Testing a local energy checked on a grid for a cubic potential on the line

(a) A particle on the line has H = −d²/dx² + V with V = 4|x|³ − x²/2 − |x| (ħ²/2m = 1). E₀ is its lowest energy among odd states. Writing ψ = xf(|x|) makes f a radial function in 3 dimensions, with ∇²f = f″ + 2f′/x and weight x². Below, x stands for |x|. Let C be the least value of Hξ/ξ at x = 1/2, 1 and 2, where ξ > 0 stands for f and has −ξ′/ξ = 2x. Prove or refute the claim E₀ ≥ C.
(b) As in (a), with V = 4|x|³ − x²/2 − 4|x| and −ξ′/ξ = 3x/2.
(c) As in (a), with V = 4|x|³ − x²/2 − 9|x| and −ξ′/ξ = 3x/2.

Bounds are rounded outwards (lower ones down, upper ones up). Gaps and percentages come from the rounded numbers as printed.

(a) The local energy is 4x³ − x²/2 − x + 6 − 4x² = 4x³ − 9x²/2 − x + 6, with the values
  x = 1/2: 1/2 − 9/8 − 1/2 + 6 = 39/8
  x = 1: 4 − 9/2 − 1 + 6 = 9/2
  x = 2: 32 − 18 − 2 + 6 = 18
so C = 9/2 = 4.5. But at x = 3/4 it is 27/16 − 81/32 − 3/4 + 6 = 141/32, which is lower, so Barta's inequality with ξ does not give C.

For real W(x), integrating ‖f′ + Wf‖² by parts gives H = A†A + U, with A = d/dx + W and U = V + div W − W², where div W = W′ + 2W/x (it is enough to treat f that vanish near x = 0). As A†A ≥ 0, E₀ ≥ inf U, and a number lies under U if the difference can be written with no negative term. With W = kx + b + a/x, U = 4x³ − (k² + 1/2)x² − (2bk + 1)x − 2ak − b² + 3k + (2b − 2ab)/x + (a − a²)/x², and inf U is largest near a = 0.138, b = −0.590 and k = 2.58. For W = 8x/3 − 2/3 + 1/(6x),
  div W = 8 − 4/(3x) + 1/(6x²) and W² = 64x²/9 − 32x/9 + 4/3 − 2/(9x) + 1/(36x²)
  U = 4x³ − 137x²/18 + 23x/9 + 20/3 − 10/(9x) + 5/(36x²)
  x²(U − 37/8) = 4x⁵ − 137x⁴/18 + 23x³/9 + 49x²/24 − 10x/9 + 5/36 = (x − 1/4)²[4x(x − 1)² + (43/18)(x − 81/86)² + 83/5031] + (25/3744)(x − 9/10)² ≥ 0
so E₀ ≥ 37/8 = 4.625. That exceeds C, so the claim is true here.

Upper bound. The mean energy of any trial state is at least E₀. The state f = e^(−a²x²/2) has ⟨xⁿ⁺²⟩/⟨xⁿ⟩ = (n + 3)/(2a²) and ⟨x⟩ = 2/(√π·a), and kinetic energy 3a²/2. So ⟨H⟩ = 3a²/2 + 16/(√π·a³) − 3/(4a²) − 2/(√π·a), which has a minimum near a = 1.49, and a = 3/2 gives E₀ ≤ 27/8 + 128/(27√π) − 1/3 − 4/(3√π) < 4.965.

So 4.625 ≤ E₀ ≤ 4.965, a gap of 6.6% of the height above the bottom of the well (5.17). Numerically (uncertified) E₀ ≈ 4.9318. On the same scale the lower bound misses it by 5.9%, and the upper by 0.64%. C = 4.5 lies below the numerical E₀ by 8.4% of that scale.

(b) The local energy is 4x³ − x²/2 − 4x + 9/2 − 9x²/4 = 4x³ − 11x²/4 − 4x + 9/2, with the values
  x = 1/2: 1/2 − 11/16 − 2 + 9/2 = 37/16
  x = 1: 4 − 11/4 − 4 + 9/2 = 7/4
  x = 2: 32 − 11 − 8 + 9/2 = 35/2
so C = 7/4 = 1.75. But at x = 3/4 it is 27/16 − 99/64 − 3 + 9/2 = 105/64, which is lower, so Barta's inequality with ξ does not give C.

With W = kx + b + a/x, U = 4x³ − (k² + 1/2)x² − (2bk + 4)x − 2ak − b² + 3k + (2b − 2ab)/x + (a − a²)/x², and inf U is largest near a = 0.249, b = −1.04 and k = 2.61. For W = 5x/2 − 1 + 1/(4x),
  div W = 15/2 − 2/x + 1/(4x²) and W² = 25x²/4 − 5x + 9/4 − 1/(2x) + 1/(16x²)
  U = 4x³ − 27x²/4 + x + 21/4 − 3/(2x) + 3/(16x²)
  x²(U − 33/16) = 4x⁵ − 27x⁴/4 + x³ + 51x²/16 − 3x/2 + 3/16 = (x − 1/4)²[4x(x − 1)² + (13/4)(x − 45/52)² + 79/2080] + (1/5)(x − 13/32)² ≥ 0
so E₀ ≥ 33/16 > 2.06. That exceeds C, so the claim is true here.

Upper bound. The state f = e^(−a²x²/2) has ⟨xⁿ⁺²⟩/⟨xⁿ⟩ = (n + 3)/(2a²) and ⟨x⟩ = 2/(√π·a), and kinetic energy 3a²/2. So ⟨H⟩ = 3a²/2 + 16/(√π·a³) − 3/(4a²) − 8/(√π·a), which has a minimum near a = 1.40, and a = 7/5 gives E₀ ≤ 147/50 + 2000/(343√π) − 75/196 − 40/(7√π) < 2.63.

So 2.06 ≤ E₀ ≤ 2.63, a gap of 13% of the height above the bottom of the well (4.27). Numerically (uncertified) E₀ ≈ 2.547. On the same scale the lower bound misses it by 11%, and the upper by 1.9%. C = 1.75 lies below the numerical E₀ by 19% of that scale.

(c) The local energy is 4x³ − x²/2 − 9x + 9/2 − 9x²/4 = 4x³ − 11x²/4 − 9x + 9/2, with the values
  x = 1/2: 1/2 − 11/16 − 9/2 + 9/2 = −3/16
  x = 1: 4 − 11/4 − 9 + 9/2 = −13/4
  x = 2: 32 − 11 − 18 + 9/2 = 15/2
so C = −13/4 = −3.25. But at x = 6/5 it is 864/125 − 99/25 − 54/5 + 9/2 = −837/250, which is lower, so Barta's inequality with ξ does not give C.

With W = kx + b + a/x, U = 4x³ − (k² + 1/2)x² − (2bk + 9)x − 2ak − b² + 3k + (2b − 2ab)/x + (a − a²)/x², and inf U is largest near a = 0.543, b = −2.08 and k = 2.83. For W = 11x/4 − 2 + 1/(2x),
  div W = 33/4 − 4/x + 1/(2x²) and W² = 121x²/16 − 11x + 27/4 − 2/x + 1/(4x²)
  U = 4x³ − 129x²/16 + 2x + 3/2 − 2/x + 1/(4x²)
  x²(U + 5/2) = 4x⁵ − 129x⁴/16 + 2x³ + 4x² − 2x + 1/4 = (x − 1/4)²[4x(x − 6/5)² + (283/80)(x − 1)² + 27x/800 + 19/768] + (169/960)(x − 41/104)² ≥ 0
so E₀ ≥ −5/2 = −2.5. That exceeds C, so the claim is true here.

Upper bound. The state f = e^(−a²x²/2) has ⟨xⁿ⁺²⟩/⟨xⁿ⟩ = (n + 3)/(2a²) and ⟨x⟩ = 2/(√π·a), and kinetic energy 3a²/2. So ⟨H⟩ = 3a²/2 + 16/(√π·a³) − 3/(4a²) − 18/(√π·a), which has a minimum near a = 1.25, and a = 4/3 gives E₀ ≤ 8/3 + 27/(4√π) − 27/64 − 27/(2√π) < −1.56.

So −2.50 ≤ E₀ ≤ −1.56, a gap of 25% of the height above the bottom of the well (3.71). Numerically (uncertified) E₀ ≈ −1.881. On the same scale the lower bound misses it by 17%, and the upper by 8.7%. C = −3.25 lies below the numerical E₀ by 37% of that scale.